# Completing a square for each off-diagonal term: two Ge–H σ bonds of germane with its Ge–H5 bond stretched to 1.65 Å

Germane (GeH₄, SMILES [GeH4]), with its Ge–H5 bond stretched from 1.48 to 1.65 Å. Bond lengths in Å: Ge–H2 1.48. We keep 4 electrons in 4 localized RHF/def2-SVP orbitals, and freeze the other 32. Filled in the mean field: 1 = σ(Ge–H2), 2 = σ(Ge–H5). Empty: 3 = σ*(Ge–H5), 4 = σ*(Ge–H2). Only the repulsion integrals that round to at least 40 millihartree in size are kept, and the mean field of the others is included in h.

H = Σ h_pq E_pq + ½ Σ (pq|rs) (E_pq E_rs − δ_qr E_ps), where E_pq = a†_p↑ a_q↑ + a†_p↓ a_q↓. It is defined by these rounded integrals, in units of 10 millihartree, with h_pq = h_qp and (pq|rs) = (qp|rs) = (rs|pq). Any others are zero.
h11 = −165, h22 = −157, h33 = −105, h44 = −101, h12 = −6, h14 = 2, h23 = −1, h34 = −1
(11|11) = 58, (11|22) = 26, (11|33) = 28, (11|44) = 48, (22|22) = 54, (22|33) = 46, (22|44) = 28, (33|33) = 44, (33|44) = 29, (44|44) = 45
(14|14) = 11, (23|23) = 11
(11|14) = −9, (11|23) = 4, (22|14) = 4, (22|23) = −8, (33|14) = 4, (33|23) = −6, (44|14) = −7, (44|23) = 4

Proved bounds are rounded outwards, the gaps between them come from the printed numbers, and a number after “at most” is rounded up. Means, estimates and other approximate numbers below are rounded one at a time, so a list of them can miss its exact total in the last digit, and one that shows as zero may just be small. The bounds and gains that are used to compare choices come from unrounded coefficients, so a proof with rounded ones can differ from them. Choices that are combined are tuned again together, so their gains do not simply add.

The aim is to bound the lowest energy E with two up and two down electrons from below, by using the Cauchy–Schwarz inequality to trade every term that moves electrons for terms that only count them.

## A trial state

H is small enough to diagonalize numerically, so we use the ground state and its energy to choose a short trial state, allowing up to nine configurations and 30 determinants in all. For an upper bound, mix these configurations, where |2↑↓0⟩ means a†_1↑ a†_1↓ a†_2↑ a†_3↓ acting on the vacuum, and so on:
φ1 = |2200⟩
φ2 = |2020⟩
φ3 = |0202⟩
φ4 = |2↑↓0⟩ − |2↓↑0⟩
φ5 = |0022⟩
The determinant |2200⟩ has the energy −2·165 − 2·157 + 58 + 54 + 4·26 = −428. By the Slater–Condon rules, the lower triangle of ⟨φi|H + 428|φj⟩ is
φ1: 0
φ2: 11, 102
φ3: 11, 0, 123
φ4: −2, 2, 0, 118
φ5: 0, 11, 11, 0, 221
Take ψ = 100 φ1 − 11 φ2 − 9 φ3 + 2 φ4 + φ5. Then ⟨ψ|H + 428|ψ⟩ = −22330 and ⟨ψ|ψ⟩ = 10211, so E ≤ −428 − 22330/10211 ≤ −430.18.

## The terms to pay for

Write a1 = a_1↑ and b1 = a_1↓, x1 = a1†a1 and y1 = b1†b1 for their occupations, x1′ = 1 − x1, and so on. Let D be the part of H that is diagonal in these occupations. The ground state can be taken even or odd under reversing all spins. Then a term and its mirror image have the same mean, so we add their coefficients, and we average over each determinant and its mirror image. Measured from −428, D has the values
|2200⟩ 0, |2↑↓0⟩ 48, |↑20↓⟩ 58, |↑2↓0⟩ 59, |2↑0↓⟩ 63, |↑↓↓↑⟩ 83, |2020⟩ 102, |↑↓20⟩ 103, |↑↓↑↓⟩ 105, |↑↑↓↓⟩ 105, |↑↓02⟩ 116, |20↑↓⟩ 120, |0202⟩ 123, |02↑↓⟩ 128, |↑02↓⟩ 158, |0220⟩ 164, |2002⟩ 169, |0↑↓2⟩ 169, |0↑2↓⟩ 171, |↑0↓2⟩ 172, |0022⟩ 221

The amplitude of a single hop can depend on the other occupations. Wherever the hop can act, we can rewrite it by using x + x′ = 1 and the fixed numbers of electrons: the x add up to 2 and the y add up to 2. We choose the form whose pieces will be cheapest, which usually means factors that are rarely 1 in ψ:
a2†a1: −12 becomes −12 x3′ − 12 x3
a3†a2: −2 + 8 x1 + 8 y1 − 16 y2 − 12 y3 + 8 x4 + 8 y4 becomes −20 y1′ + 2 y2′ − 2 y2 + 20 y4
a4†a1: 4 − 18 y1 + 8 x2 + 8 y2 + 8 x3 + 8 y3 − 14 y4 becomes 26 y1′ + 2 y4′ − 20 y4
a4†a3: −2 becomes −2 x1′ − 2 x1

The rest of H is then Σ t (X + X†), with these terms.

| term | X | t | 2t ⟨X⟩ in ψ |
| --- | --- | --- | --- |
| 1 | a1†b4†b1a4 | 11 | 0.00 |
| 2 | a2†b3†b2a3 | 11 | 0.01 |
| 3 | a3†b3†b2a2 | 11 | −2.39 |
| 4 | a4†b4†b1a1 | 11 | −1.96 |
| 5 | x3a2†a1 | −12 | 0.00 |
| 6 | x3′a2†a1 | −12 | 0.00 |
| 7 | y1′a3†a2 | −20 | 0.00 |
| 8 | y2a3†a2 | −2 | −0.08 |
| 9 | y2′a3†a2 | 2 | −0.01 |
| 10 | y4a3†a2 | 20 | 0.00 |
| 11 | y1′a4†a1 | 26 | 0.00 |
| 12 | y4a4†a1 | −20 | 0.00 |
| 13 | y4′a4†a1 | 2 | 0.00 |
| 14 | x1a4†a3 | −2 | 0.00 |
| 15 | x1′a4†a3 | −2 | 0.00 |

## Choosing how to factor each term

If X = ±A†B, and α and β are positive with αβ ≥ t², then
α A†A + β B†B + t (X + X†) = (αA ± tB)†(αA ± tB)/α + (β − t²/α) B†B ≥ 0.
So the term can be traded for −α A†A − β B†B, which is diagonal. In a state where these two have the means p and q, the best ratio is α/β = q/p, and the trade costs 2|t| √(pq). We want the factoring with the smallest pq, among those with at most two fermion operators in each factor. To estimate p and q, use ψ, adding 0.001 to the probability of every determinant, without normalizing again, so that none is free.

Term 2, a2†b3†b2a3:
(b3a2)†(b2a3): ⟨x2y3⟩ ≈ 0.0094 and ⟨x3y2⟩ ≈ 0.0094, which costs about 0.21
−(b2†a2)†(b3†a3): ⟨x2y2′⟩ ≈ 0.0094 and ⟨x3y3′⟩ ≈ 0.0094, which costs about 0.21
(a3†a2)†(b3†b2): ⟨x2x3′⟩ ≈ 0.9997 and ⟨y2y3′⟩ ≈ 0.9997, which costs about 21.99
(b2†b3)†(a2†a3): ⟨y2′y3⟩ ≈ 0.02434 and ⟨x2′x3⟩ ≈ 0.02434, which costs about 0.54
−(a3†b3)†(a2†b2): ⟨x3′y3⟩ ≈ 0.0094 and ⟨x2′y2⟩ ≈ 0.0094, which costs about 0.21
(a3†b2†)†(a2†b3†): ⟨x3′y2′⟩ ≈ 0.0094 and ⟨x2′y3′⟩ ≈ 0.0094, which costs about 0.21
Take (b3a2)†(b2a3).

Term 3, a3†b3†b2a2:
(b3a3)†(b2a2): ⟨x3y3⟩ ≈ 0.021 and ⟨x2y2⟩ ≈ 0.996, which costs about 3.18
−(b2†a3)†(b3†a2): ⟨x3y2′⟩ ≈ 0.021 and ⟨x2y3′⟩ ≈ 0.996, which costs about 3.18
(a2†a3)†(b3†b2): ⟨x2′x3⟩ ≈ 0.0243 and ⟨y2y3′⟩ ≈ 0.9997, which costs about 3.43
(b2†b3)†(a3†a2): ⟨y2′y3⟩ ≈ 0.0243 and ⟨x2x3′⟩ ≈ 0.9997, which costs about 3.43
−(a2†b3)†(a3†b2): ⟨x2′y3⟩ ≈ 0.021 and ⟨x3′y2⟩ ≈ 0.996, which costs about 3.18
(a2†b2†)†(a3†b3†): ⟨x2′y2′⟩ ≈ 0.021 and ⟨x3′y3′⟩ ≈ 0.996, which costs about 3.18
Take (b3a3)†(b2a2).

Term 4, a4†b4†b1a1:
(b4a4)†(b1a1): ⟨x4y4⟩ ≈ 0.017 and ⟨x1y1⟩ ≈ 1.001, which costs about 2.87
−(b1†a4)†(b4†a1): ⟨x4y1′⟩ ≈ 0.017 and ⟨x1y4′⟩ ≈ 1.001, which costs about 2.87
(a1†a4)†(b4†b1): ⟨x1′x4⟩ ≈ 0.020 and ⟨y1y4′⟩ ≈ 1.004, which costs about 3.12
(b1†b4)†(a4†a1): ⟨y1′y4⟩ ≈ 0.020 and ⟨x1x4′⟩ ≈ 1.004, which costs about 3.12
−(a1†b4)†(a4†b1): ⟨x1′y4⟩ ≈ 0.017 and ⟨x4′y1⟩ ≈ 1.001, which costs about 2.87
(a1†b1†)†(a4†b4†): ⟨x1′y1′⟩ ≈ 0.017 and ⟨x4′y4′⟩ ≈ 1.001, which costs about 2.87
Take (b4a4)†(b1a1).

Term 7, y1′a3†a2:
(b1†a3)†(b1†a2): ⟨x3y1′⟩ ≈ 0.0091 and ⟨x2y1′⟩ ≈ 0.0169, which costs about 0.50
−(a2†b1†)†(a3†b1†): ⟨x2′y1′⟩ ≈ 0.0091 and ⟨x3′y1′⟩ ≈ 0.0169, which costs about 0.50
(y1′)†(a3†a2): ⟨y1′⟩ ≈ 0.026 and ⟨x2x3′⟩ ≈ 1.000, which costs about 6.45
(a2†a3)†(y1′): ⟨x2′x3⟩ ≈ 0.0243 and ⟨y1′⟩ ≈ 0.0260, which costs about 1.01
Take (b1†a3)†(b1†a2).

Term 11, y1′a4†a1:
(b1†a4)†(b1†a1): ⟨x4y1′⟩ ≈ 0.017 and ⟨x1y1′⟩ ≈ 0.009, which costs about 0.64
−(a1†b1†)†(a4†b1†): ⟨x1′y1′⟩ ≈ 0.017 and ⟨x4′y1′⟩ ≈ 0.009, which costs about 0.64
(y1′)†(a4†a1): ⟨y1′⟩ ≈ 0.02603 and ⟨x1x4′⟩ ≈ 1.00397, which costs about 8.41
(a1†a4)†(y1′): ⟨x1′x4⟩ ≈ 0.020 and ⟨y1′⟩ ≈ 0.026, which costs about 1.19
Take (b1†a4)†(b1†a1).

## Balancing the squares

Factor the other terms by the same rule. The bound will be the lowest value of what is left of D, so no determinant may be lowered too far. Each proof is tuned with a small margin for rounding and a slight preference for small α and β, which can lower its bound a little. With the ratios that suit ψ, |↑↓02⟩ would be left at about −59.3. Shifting the ratios numerically, to make the lowest value as high as possible, gives these.

| term | t | X | α A†A | β B†B | slack in ψ |
| --- | --- | --- | --- | --- | --- |
| 1 | 11 | (b4a1)†(b1a4) | 11 x1y4 | 11 x4y1 | 0.00 |
| 2 | 11 | (b3a2)†(b2a3) | 11 x2y3 | 11 x3y2 | 0.02 |
| 3 | 11 | (b3a3)†(b2a2) | 54.8 x3y3 | 2.21 x2y2 | 0.45 |
| 4 | 11 | (b4a4)†(b1a1) | 37.7 x4y4 | 3.21 x1y1 | 1.52 |
| 5 | −12 | (a3a2)†(a3a1) | 13.6 x2x3 | 10.59 x1x3 | 0.13 |
| 6 | −12 | −(a1†a3†)†(a2†a3†) | 9.24 x1′x3′ | 15.6 x2′x3′ | 0.07 |
| 7 | −20 | (b1†a3)†(b1†a2) | 17.63 x3y1′ | 22.7 x2y1′ | 0.18 |
| 8 | −2 | (b2a3)†(b2a2) | 12 x3y2 | 0.34 x2y2 | 0.26 |
| 9 | 2 | (b2†a3)†(b2†a2) | 3.51 x3y2′ | 1.14 x2y2′ | 0.03 |
| 10 | 20 | (b4a3)†(b4a2) | 61.8 x3y4 | 6.48 x2y4 | 0.06 |
| 11 | 26 | (b1†a4)†(b1†a1) | 32.7 x4y1′ | 20.68 x1y1′ | 0.26 |
| 12 | −20 | (b4a4)†(b4a1) | 16.07 x4y4 | 24.9 x1y4 | 0.13 |
| 13 | 2 | (b4†a4)†(b4†a1) | 15 x4y4′ | 0.27 x1y4′ | 0.27 |
| 14 | −2 | (a4a1)†(a3a1) | 1.7 x1x4 | 2.36 x1x3 | 0.03 |
| 15 | −2 | −(a1†a3†)†(a1†a4†) | 1.14 x1′x3′ | 3.51 x1′x4′ | 0.01 |

What is left of D is
|2200⟩ −6.03, |2↑↓0⟩ 20.475, |↑20↓⟩ −5.62, |↑2↓0⟩ 9.07, |2↑0↓⟩ 16.245, |↑↓↓↑⟩ −4.995, |2020⟩ 27.26, |↑↓20⟩ −5.445, |↑↓↑↓⟩ −5.24, |↑↑↓↓⟩ 31.55, |↑↓02⟩ −5.56, |20↑↓⟩ 37.925, |0202⟩ −5.58, |02↑↓⟩ 5.2, |↑02↓⟩ 12.21, |0220⟩ 15.21, |2002⟩ 47.82, |0↑↓2⟩ 5.465, |0↑2↓⟩ 1.35, |↑0↓2⟩ 26.785, |0022⟩ −3.21
Its lowest value gives E ≥ −428 − 6.03 = −434.03. That is at most 3.85 below the upper bound. The slacks in the table account for 3.42, and determinants that are left above the lowest for 0.42. Rounding accounts for the remaining 0.01.

## Looking for better squares

No ratios can do much better with these squares, because they can't rule out a mixture of determinants with about these probabilities, each including its mirror image, in which the terms lower the energy by as much as the squares allow:
|2200⟩ 0.864, |↑20↓⟩ 0.018, |↑↓20⟩ 0.035, |↑↓↑↓⟩ 0.010, |↑↓02⟩ 0.064, |0202⟩ 0.0084
These are rounded, and any under 0.000001 are left out, so they may not add up to exactly 1.

A new square can help only if it rules that mixture out.
- Another factoring can help only if its pq is smaller for the mixture.
- Putting 1 = a†a + aa† between A† and B, for any spin orbital, gives factors with one more fermion operator, which lower fewer determinants.
- A square of two products lets its term lower the energy, whatever its sign in ψ. If the term doesn't really lower the energy, add a third product that cancels the other two on ψ. Its cross terms change other terms' coefficients.

For each term, we scan all the other factorings, and all the ways to insert 1 just once in its present factoring, to find which cost least for the mixture. We also scan the terms' factors for a third product that cancels well. The candidates are the most promising few of each kind, judged by their costs and by the terms' signs in ψ.

With the best unrounded ratios, the squares so far give about −433.95. Here are the candidates that the scan picks, with costs from the unrounded probabilities, and each with the rise from that when all the ratios are balanced again (computed, not proved).
1. Square b3a2 + b2a3 − 0.04 b2a2 for term 2. That term's full cost for the mixture is 0.50, and it contributes 0.01 in ψ. Rise: 0.22.
2. Factor some of term 3 as (a2†b2†)†(a3†b3†). Its cost for the mixture goes from 3.91 to 0.00. Rise: 0.71.
3. Insert x2 + x2′ in term 3, for −(a2†b3a3)†(x2b2). Its cost for the mixture goes from 3.91 to 2.76. Rise: 0.73.
4. Factor some of term 4 as (a1†b1†)†(a4†b4†). Its cost for the mixture goes from 5.49 to 1.91. Rise: 0.61.
5. Insert x1 + x1′ in term 4, for −(a1†b4a4)†(x1b1). Its cost for the mixture goes from 5.49 to 4.10. Rise: 0.72.
6. Square b2†a3 + b2†a2 − 0.09 b3†a2 for term 9. That term's full cost for the mixture is 0.12, and it contributes −0.01 in ψ. Rise: 0.00.
7. Insert x1 + x1′ in term 11, for −(a1†b1†a4)†(x1b1†). Its cost for the mixture goes from 2.63 to 1.20. Rise: 0.61.
We add them in turn, largest rise first, and keep up to four that each gain more than 0.03 plus 6% of the gap to the upper bound, both alone and on top of those already kept. If together they close less than 15% of that gap, we keep none.
Take candidates 3 and 5, for a bound of about −432.38.

What can't be ruled out now is a mixture of determinants with about these probabilities, each including its mirror image, in which the terms lower the energy by as much as the squares allow:
|2200⟩ 0.902, |↑20↓⟩ 0.044, |↑↓20⟩ 0.0095, |↑↓↑↓⟩ 0.00011, |↑↓02⟩ 0.011, |0202⟩ 0.016, |0022⟩ 0.017
These are rounded, and any under 0.000001 are left out, so they may not add up to exactly 1.

With the best unrounded ratios, the squares so far give about −432.38. Here are the candidates that the scan picks, with costs from the unrounded probabilities, and each with the rise from that when all the ratios are balanced again (computed, not proved).
1. Square b3a2 + b2a3 − 0.04 b2a2 for term 2. That term's full cost for the mixture is 0.11, and it contributes 0.01 in ψ. Rise: 0.08.
2. Factor some of term 3 as (a2†b2†)†(a3†b3†). Its cost for the mixture goes from 3.19 to 2.84. Rise: 0.04.
3. Insert y3 + y3′ in term 7, for (b1†b3a3)†(b1†b3a2) + (b1†b3†a3)†(b1†b3†a2). Its cost for the mixture goes from 1.15 to 0.06. Rise: 0.33.
4. Square b2†a3 + b2†a2 − 0.09 b3†a2 for term 9. That term's full cost for the mixture is 0.06, and it contributes −0.01 in ψ. Rise: 0.01.
5. Insert y3 + y3′ in term 10, for (b4b3a3)†(b4b3a2) + (b3†b4a3)†(b3†b4a2). Its cost for the mixture goes from 1.09 to 0.06. Rise: 0.31.
6. Factor some of term 11 as −(a1†b1†)†(a4†b1†). Its cost for the mixture goes from 1.83 to 1.55. Rise: 0.07.
7. Insert y2 + y2′ in term 11, for (b1†b2a4)†(b1†b2a1) + (b1†b2†a4)†(b1†b2†a1). Its cost for the mixture goes from 1.83 to 1.36. Rise: 0.10.
Take candidate 3, for a bound of about −432.05.

We allow only two rounds, so we stop here.

## The improved proof

| term | t | X | α A†A | β B†B | slack in ψ |
| --- | --- | --- | --- | --- | --- |
| 1 | 11 | (b4a1)†(b1a4) | 11 x1y4 | 11 x4y1 | 0.00 |
| 2 | 11 | (b3a2)†(b2a3) | 11 x2y3 | 11 x3y2 | 0.02 |
| 3 | 11 | −(a2†b3a3)†(x2b2) | 87.1 x2′x3y3 | 1.39 x2y2 | 0.02 |
| 4 | 11 | −(a1†b4a4)†(x1b1) | 55.1 x1′x4y4 | 2.2 x1y1 | 0.66 |
| 5 | −12 | (a3a2)†(a3a1) | 13.1 x2x3 | 11 x1x3 | 0.13 |
| 6 | −12 | −(a1†a3†)†(a2†a3†) | 4.87 x1′x3′ | 29.6 x2′x3′ | 0.04 |
| 7 | −20 | (b1†b3a3)†(b1†b3a2) | 14.09 x3y1′y3 | 28.4 x2y1′y3 | 0.00 |
| 7 | −20 | (b1†b3†a3)†(b1†b3†a2) | 36.5 x3y1′y3′ | 10.96 x2y1′y3′ | 0.09 |
| 8 | −2 | (b2a3)†(b2a2) | 20 x3y2 | 0.2 x2y2 | 0.13 |
| 9 | 2 | (b2†a3)†(b2†a2) | 1.99 x3y2′ | 2.02 x2y2′ | 0.02 |
| 10 | 20 | (b4a3)†(b4a2) | 27.1 x3y4 | 14.77 x2y4 | 0.12 |
| 11 | 26 | (b1†a4)†(b1†a1) | 23.16 x4y1′ | 29.2 x1y1′ | 0.19 |
| 12 | −20 | (b4a4)†(b4a1) | 15.94 x4y4 | 25.1 x1y4 | 0.13 |
| 13 | 2 | (b4†a4)†(b4†a1) | 13 x4y4′ | 0.31 x1y4′ | 0.31 |
| 14 | −2 | (a4a1)†(a3a1) | 1.24 x1x4 | 3.24 x1x3 | 0.04 |
| 15 | −2 | −(a1†a3†)†(a1†a4†) | 0.46 x1′x3′ | 8.7 x1′x4′ | 0.00 |

What is left of D is
|2200⟩ −4.1, |2↑↓0⟩ 16.36, |↑20↓⟩ −3.77, |↑2↓0⟩ −3.445, |2↑0↓⟩ 6.78, |↑↓↓↑⟩ 0.905, |2020⟩ −3.84, |↑↓20⟩ −3.375, |↑↓↑↓⟩ −3.245, |↑↑↓↓⟩ 16.755, |↑↓02⟩ −3.7, |20↑↓⟩ 50.51, |0202⟩ −3.85, |02↑↓⟩ 14.9, |↑02↓⟩ −3.455, |0220⟩ 56.12, |2002⟩ 72.92, |0↑↓2⟩ −3.26, |0↑2↓⟩ 26.24, |↑0↓2⟩ 48.815, |0022⟩ −3.48
Its lowest value gives E ≥ −428 − 4.1 = −432.1. That is at most 1.92 below the upper bound. The slacks in the table account for 1.90, and determinants that are left above the lowest for 0.02.

## Result

So −432.10 ≤ E ≤ −430.18 is proved for this Hamiltonian. The window is 1.92 wide (about 19 millihartree), against the 2.18 by which the upper bound lies below the lowest determinant. Diagonalizing in floating point gives E ≈ −430.22, which isn't part of the proof.

# The same method for two Ge–H σ bonds of germane with its Ge–H5 bond stretched to 2.60 Å

Germane (GeH₄, SMILES [GeH4]), with its Ge–H5 bond stretched from 1.48 to 2.60 Å. Bond lengths in Å: Ge–H2 1.48. We keep 4 electrons in 4 localized RHF/def2-SVP orbitals, and freeze the other 32. Filled in the mean field: 1 = σ(Ge–H2), 2 = σ(Ge–H5). Empty: 3 = σ*(Ge–H5), 4 = σ*(Ge–H2). Only the repulsion integrals that round to at least 40 millihartree in size are kept, and the mean field of the others is included in h.

H = Σ h_pq E_pq + ½ Σ (pq|rs) (E_pq E_rs − δ_qr E_ps), where E_pq = a†_p↑ a_q↑ + a†_p↓ a_q↓. It is defined by these rounded integrals, in units of 10 millihartree, with h_pq = h_qp and (pq|rs) = (qp|rs) = (rs|pq). Any others are zero.
h11 = −160, h22 = −119, h33 = −106, h44 = −94, h12 = −3, h14 = 9, h23 = −5, h34 = −4
(11|11) = 58, (11|22) = 21, (11|33) = 26, (11|44) = 48, (22|22) = 41, (22|33) = 37, (22|44) = 23, (33|33) = 37, (33|44) = 27, (44|44) = 45
(14|14) = 11, (23|23) = 12
(11|14) = −9, (11|23) = 6, (22|23) = −7, (33|23) = −4, (44|14) = −7, (44|23) = 6

The aim is to bound the lowest energy E with two up and two down electrons from below, by using the Cauchy–Schwarz inequality to trade every term that moves electrons for terms that only count them.

## A trial state

H is small enough to diagonalize numerically, so we use the ground state and its energy to choose a short trial state, allowing up to nine configurations and 30 determinants in all. For an upper bound, mix these configurations, where |2↑↓0⟩ means a†_1↑ a†_1↓ a†_2↑ a†_3↓ acting on the vacuum, and so on:
φ1 = |2200⟩
φ2 = |2020⟩
φ3 = |0202⟩
φ4 = |0022⟩
φ5 = |2↑↓0⟩ − |2↓↑0⟩
φ6 = |20↑↓⟩ − |20↓↑⟩
The determinant |2200⟩ has the energy −2·160 − 2·119 + 58 + 41 + 4·21 = −375. By the Slater–Condon rules, the lower triangle of ⟨φi|H + 375|φj⟩ is
φ1: 0
φ2: 12, 42
φ3: 11, 0, 127
φ4: 0, 11, 12, 165
φ5: 0, 6, 0, 0, 62
φ6: 0, −8, 0, 0, 0, 154
Take ψ = 100 φ1 − 27 φ2 − 9 φ3 + 2 φ4 + 2 φ5 − φ6. Then ⟨ψ|H + 375|ψ⟩ = −45333 and ⟨ψ|ψ⟩ = 10824, so E ≤ −375 − 45333/10824 ≤ −379.18.

## The terms to pay for

The ground state can be taken even or odd under reversing all spins. Then a term and its mirror image have the same mean, so we add their coefficients, and we average over each determinant and its mirror image. Measured from −375, D has the values
|2200⟩ 0, |2↑↓0⟩ 19, |↑2↓0⟩ 42, |2020⟩ 42, |2↑0↓⟩ 50, |↑↓↓↑⟩ 55, |↑↓20⟩ 56, |↑20↓⟩ 60, |20↑↓⟩ 77, |↑↓↑↓⟩ 78, |↑↑↓↓⟩ 78, |↑02↓⟩ 100, |↑↓02⟩ 105, |02↑↓⟩ 113, |0↑2↓⟩ 126, |0220⟩ 127, |0202⟩ 127, |↑0↓2⟩ 131, |2002⟩ 140, |0↑↓2⟩ 144, |0022⟩ 165

The amplitude of a single hop can depend on the other occupations. Wherever the hop can act, we can rewrite it by using x + x′ = 1 and the fixed numbers of electrons: the x add up to 2 and the y add up to 2. We choose the form whose pieces will be cheapest, which usually means factors that are rarely 1 in ψ:
a2†a1: −6 becomes −6 x3′ − 6 x3
a3†a2: −10 + 12 x1 + 12 y1 − 14 y2 − 8 y3 + 12 x4 + 12 y4 becomes −20 y1′ + 6 y2′ + 20 y4
a4†a1: 18 − 18 y1 − 14 y4 becomes 18 y1′ − 14 y4
a4†a3: −8 becomes −8 x1′ − 8 x1

The rest of H is then Σ t (X + X†), with these terms.

| term | X | t | 2t ⟨X⟩ in ψ |
| --- | --- | --- | --- |
| 1 | a1†b4†b1a4 | 11 | 0.00 |
| 2 | a2†b3†b2a3 | 12 | 0.01 |
| 3 | a3†b3†b2a2 | 12 | −6.03 |
| 4 | a4†b4†b1a1 | 11 | −1.94 |
| 5 | x3a2†a1 | −6 | 0.00 |
| 6 | x3′a2†a1 | −6 | 0.00 |
| 7 | y1′a3†a2 | −20 | 0.00 |
| 8 | y2′a3†a2 | 6 | −0.06 |
| 9 | y4a3†a2 | 20 | 0.00 |
| 10 | y1′a4†a1 | 18 | 0.00 |
| 11 | y4a4†a1 | −14 | 0.00 |
| 12 | x1a4†a3 | −8 | −0.04 |
| 13 | x1′a4†a3 | −8 | 0.00 |

## Choosing how to factor each term

Term 2, a2†b3†b2a3:
(b3a2)†(b2a3): ⟨x2y3⟩ ≈ 0.009 and ⟨x3y2⟩ ≈ 0.009, which costs about 0.22
−(b2†a2)†(b3†a3): ⟨x2y2′⟩ ≈ 0.0094 and ⟨x3y3′⟩ ≈ 0.0095, which costs about 0.23
(a3†a2)†(b3†b2): ⟨x2x3′⟩ ≈ 0.9437 and ⟨y2y3′⟩ ≈ 0.9437, which costs about 22.65
(b2†b3)†(a2†a3): ⟨y2′y3⟩ ≈ 0.080 and ⟨x2′x3⟩ ≈ 0.080, which costs about 1.92
−(a3†b3)†(a2†b2): ⟨x3′y3⟩ ≈ 0.0095 and ⟨x2′y2⟩ ≈ 0.0094, which costs about 0.23
(a3†b2†)†(a2†b3†): ⟨x3′y2′⟩ ≈ 0.0095 and ⟨x2′y3′⟩ ≈ 0.0095, which costs about 0.23
Take (b3a2)†(b2a3).

Term 3, a3†b3†b2a2:
(b3a3)†(b2a2): ⟨x3y3⟩ ≈ 0.0767 and ⟨x2y2⟩ ≈ 0.9404, which costs about 6.45
−(b2†a3)†(b3†a2): ⟨x3y2′⟩ ≈ 0.0768 and ⟨x2y3′⟩ ≈ 0.9404, which costs about 6.45
(a2†a3)†(b3†b2): ⟨x2′x3⟩ ≈ 0.080 and ⟨y2y3′⟩ ≈ 0.944, which costs about 6.60
(b2†b3)†(a3†a2): ⟨y2′y3⟩ ≈ 0.080 and ⟨x2x3′⟩ ≈ 0.944, which costs about 6.60
−(a2†b3)†(a3†b2): ⟨x2′y3⟩ ≈ 0.0768 and ⟨x3′y2⟩ ≈ 0.9404, which costs about 6.45
(a2†b2†)†(a3†b3†): ⟨x2′y2′⟩ ≈ 0.0769 and ⟨x3′y3′⟩ ≈ 0.9404, which costs about 6.45
Take (b3a3)†(b2a2).

Term 4, a4†b4†b1a1:
(b4a4)†(b1a1): ⟨x4y4⟩ ≈ 0.0169 and ⟨x1y1⟩ ≈ 1.0011, which costs about 2.86
−(b1†a4)†(b4†a1): ⟨x4y1′⟩ ≈ 0.0169 and ⟨x1y4′⟩ ≈ 1.0011, which costs about 2.86
(a1†a4)†(b4†b1): ⟨x1′x4⟩ ≈ 0.0199 and ⟨y1y4′⟩ ≈ 1.0041, which costs about 3.11
(b1†b4)†(a4†a1): ⟨y1′y4⟩ ≈ 0.0199 and ⟨x1x4′⟩ ≈ 1.0041, which costs about 3.11
−(a1†b4)†(a4†b1): ⟨x1′y4⟩ ≈ 0.0169 and ⟨x4′y1⟩ ≈ 1.0011, which costs about 2.86
(a1†b1†)†(a4†b4†): ⟨x1′y1′⟩ ≈ 0.0169 and ⟨x4′y4′⟩ ≈ 1.0010, which costs about 2.86
Take (a1†b1†)†(a4†b4†).

Term 9, y4a3†a2:
(b4a3)†(b4a2): ⟨x3y4⟩ ≈ 0.0095 and ⟨x2y4⟩ ≈ 0.0165, which costs about 0.50
−(a2†b4)†(a3†b4): ⟨x2′y4⟩ ≈ 0.0095 and ⟨x3′y4⟩ ≈ 0.0165, which costs about 0.50
(y4)†(a3†a2): ⟨y4⟩ ≈ 0.02595 and ⟨x2x3′⟩ ≈ 0.94373, which costs about 6.26
(a2†a3)†(y4): ⟨x2′x3⟩ ≈ 0.080 and ⟨y4⟩ ≈ 0.026, which costs about 1.82
Take (b4a3)†(b4a2).

Term 10, y1′a4†a1:
(b1†a4)†(b1†a1): ⟨x4y1′⟩ ≈ 0.0169 and ⟨x1y1′⟩ ≈ 0.0090, which costs about 0.44
−(a1†b1†)†(a4†b1†): ⟨x1′y1′⟩ ≈ 0.0169 and ⟨x4′y1′⟩ ≈ 0.0090, which costs about 0.44
(y1′)†(a4†a1): ⟨y1′⟩ ≈ 0.02585 and ⟨x1x4′⟩ ≈ 1.00405, which costs about 5.80
(a1†a4)†(y1′): ⟨x1′x4⟩ ≈ 0.020 and ⟨y1′⟩ ≈ 0.026, which costs about 0.82
Take (b1†a4)†(b1†a1).

## Balancing the squares

Factor the other terms by the same rule. With the ratios that suit ψ, |0220⟩ would be left at about −125.3. Shifting the ratios numerically, to make the lowest value as high as possible, gives these.

| term | t | X | α A†A | β B†B | slack in ψ |
| --- | --- | --- | --- | --- | --- |
| 1 | 11 | (a4†b1†)†(a1†b4†) | 11 x4′y1′ | 11 x1′y4′ | 0.00 |
| 2 | 12 | (b3a2)†(b2a3) | 12 x2y3 | 12 x3y2 | 0.02 |
| 3 | 12 | (b3a3)†(b2a2) | 12.7 x3y3 | 11.34 x2y2 | 5.40 |
| 4 | 11 | (a1†b1†)†(a4†b4†) | 18.7 x1′y1′ | 6.48 x4′y4′ | 4.64 |
| 5 | −6 | (a3a2)†(a3a1) | 4.04 x2x3 | 8.92 x1x3 | 0.60 |
| 6 | −6 | −(a1†a3†)†(a2†a3†) | 2.25 x1′x3′ | 16 x2′x3′ | 0.02 |
| 7 | −20 | (b1†a3)†(b1†a2) | 20.8 x3y1′ | 19.24 x2y1′ | 0.15 |
| 8 | 6 | (b2†a3)†(b2†a2) | 6 x3y2′ | 6 x2y2′ | 0.35 |
| 9 | 20 | (b4a3)†(b4a2) | 20 x3y4 | 20 x2y4 | 0.16 |
| 10 | 18 | (b1†a4)†(b1†a1) | 29.4 x4y1′ | 11.03 x1y1′ | 0.23 |
| 11 | −14 | (b4a4)†(b4a1) | 14 x4y4 | 14 x1y4 | 0.11 |
| 12 | −8 | (a4a1)†(a3a1) | 28.9 x1x4 | 2.22 x1x3 | 0.11 |
| 13 | −8 | −(a1†a3†)†(a1†a4†) | 16.1 x1′x3′ | 3.98 x1′x4′ | 0.12 |

What is left of D is
|2200⟩ −17.82, |2↑↓0⟩ −8.05, |↑2↓0⟩ −17.965, |2020⟩ 5.68, |2↑0↓⟩ 7.55, |↑↓↓↑⟩ −17.675, |↑↓20⟩ −17.675, |↑20↓⟩ −3.65, |20↑↓⟩ 28.98, |↑↓↑↓⟩ 4.34, |↑↑↓↓⟩ 19.865, |↑02↓⟩ 31.815, |↑↓02⟩ 19.16, |02↑↓⟩ −17.565, |0↑2↓⟩ −3.53, |0220⟩ −16.28, |0202⟩ −4.03, |↑0↓2⟩ 54.335, |2002⟩ 67.1, |0↑↓2⟩ 17.705, |0022⟩ 43.4
Its lowest value gives E ≥ −375 − 17.965 = −392.965. That is at most 13.79 below the upper bound. The slacks in the table account for 11.91, and determinants that are left above the lowest for 1.87. Rounding accounts for the remaining 0.01.

## Looking for better squares

No ratios can do much better with these squares, because they can't rule out a mixture of determinants with about these probabilities, each including its mirror image, in which the terms lower the energy by as much as the squares allow:
|2200⟩ 0.0000031, |↑2↓0⟩ 0.269, |↑↓↓↑⟩ 0.035, |↑↓20⟩ 0.451, |02↑↓⟩ 0.245
These are rounded, and any under 0.000001 are left out, so they may not add up to exactly 1.

With the best unrounded ratios, the squares so far give about −392.70. Here are the candidates that the scan picks, with costs from the unrounded probabilities, and each with the rise from that when all the ratios are balanced again (computed, not proved).
1. Insert x4 + x4′ in term 1, for (x4′b1†)†(a1†b4†a4). Its cost for the mixture goes from 10.62 to 5.35. Rise: 3.13.
2. Factor some of term 2 as (a3†b2†)†(a2†b3†). Its cost for the mixture goes from 11.59 to 0.00. Rise: 6.59.
3. Insert x2 + x2′ in term 2, for −(x2b3)†(a2†b2a3). Its cost for the mixture goes from 11.59 to 7.92. Rise: 1.90.
4. Factor some of term 3 as (a2†b2†)†(a3†b3†). Its cost for the mixture goes from 11.56 to 0.00. Rise: 8.89.
5. Insert x2 + x2′ in term 9, for −(a2†b4a3)†(x2b4). Its cost for the mixture goes from 5.59 to 0.00. Rise: 2.11.
Take candidates 2, 4 and 5, for a bound of about −381.31. The other large rises overlap with these.

We scan again, and try five candidates, but none adds enough to keep. The best would raise the bound by about 0.31 (computed, not proved).

## The improved proof

| term | t | X | α A†A | β B†B | slack in ψ |
| --- | --- | --- | --- | --- | --- |
| 1 | 11 | (a4†b1†)†(a1†b4†) | 11 x4′y1′ | 11 x1′y4′ | 0.00 |
| 2 | 12 | (a3†b2†)†(a2†b3†) | 12 x3′y2′ | 12 x2′y3′ | 0.02 |
| 3 | 0.3 | (b3a3)†(b2a2) | 0.96 x3y3 | 0.1 x2y2 | 0.01 |
| 3 | 11.7 | (a2†b2†)†(a3†b3†) | 35.9 x2′y2′ | 3.82 x3′y3′ | 0.12 |
| 4 | 11 | (a1†b1†)†(a4†b4†) | 49.6 x1′y1′ | 2.44 x4′y4′ | 0.87 |
| 5 | −6 | (a3a2)†(a3a1) | 10.3 x2x3 | 3.5 x1x3 | 0.24 |
| 6 | −6 | −(a1†a3†)†(a2†a3†) | 4.54 x1′x3′ | 7.94 x2′x3′ | 0.03 |
| 7 | −20 | (b1†a3)†(b1†a2) | 23.6 x3y1′ | 16.95 x2y1′ | 0.14 |
| 8 | 6 | (b2†a3)†(b2†a2) | 2.39 x3y2′ | 15.1 x2y2′ | 0.11 |
| 9 | 20 | −(a2†b4a3)†(x2b4) | 22.9 x2′x3y4 | 17.47 x2y4 | 0.14 |
| 10 | 18 | (b1†a4)†(b1†a1) | 10.63 x4y1′ | 30.5 x1y1′ | 0.08 |
| 11 | −14 | (b4a4)†(b4a1) | 20.7 x4y4 | 9.47 x1y4 | 0.16 |
| 12 | −8 | (a4a1)†(a3a1) | 21 x1x4 | 3.05 x1x3 | 0.17 |
| 13 | −8 | −(a1†a3†)†(a1†a4†) | 9.26 x1′x3′ | 6.92 x1′x4′ | 0.07 |

What is left of D is
|2200⟩ −6.36, |2↑↓0⟩ −6.265, |↑2↓0⟩ −3.875, |2020⟩ −6.24, |2↑0↓⟩ −1.31, |↑↓↓↑⟩ −6.125, |↑↓20⟩ −6.08, |↑20↓⟩ 0.985, |20↑↓⟩ −6.025, |↑↓↑↓⟩ −5.96, |↑↑↓↓⟩ 10.255, |↑02↓⟩ 3.24, |↑↓02⟩ 5.525, |02↑↓⟩ −6.01, |0↑2↓⟩ 0.96, |0220⟩ −5.87, |0202⟩ −6.07, |↑0↓2⟩ 9.985, |2002⟩ 17.17, |0↑↓2⟩ −3.84, |0022⟩ −1.68
Its lowest value gives E ≥ −375 − 6.36 = −381.36. That is at most 2.18 below the upper bound. The slacks in the table account for 2.16, and determinants that are left above the lowest for 0.01. Rounding accounts for the remaining 0.01.

## Result

So −381.36 ≤ E ≤ −379.18 is proved for this Hamiltonian. The window is 2.18 wide (about 22 millihartree), against the 4.18 by which the upper bound lies below the lowest determinant. Diagonalizing in floating point gives E ≈ −379.23, which isn't part of the proof.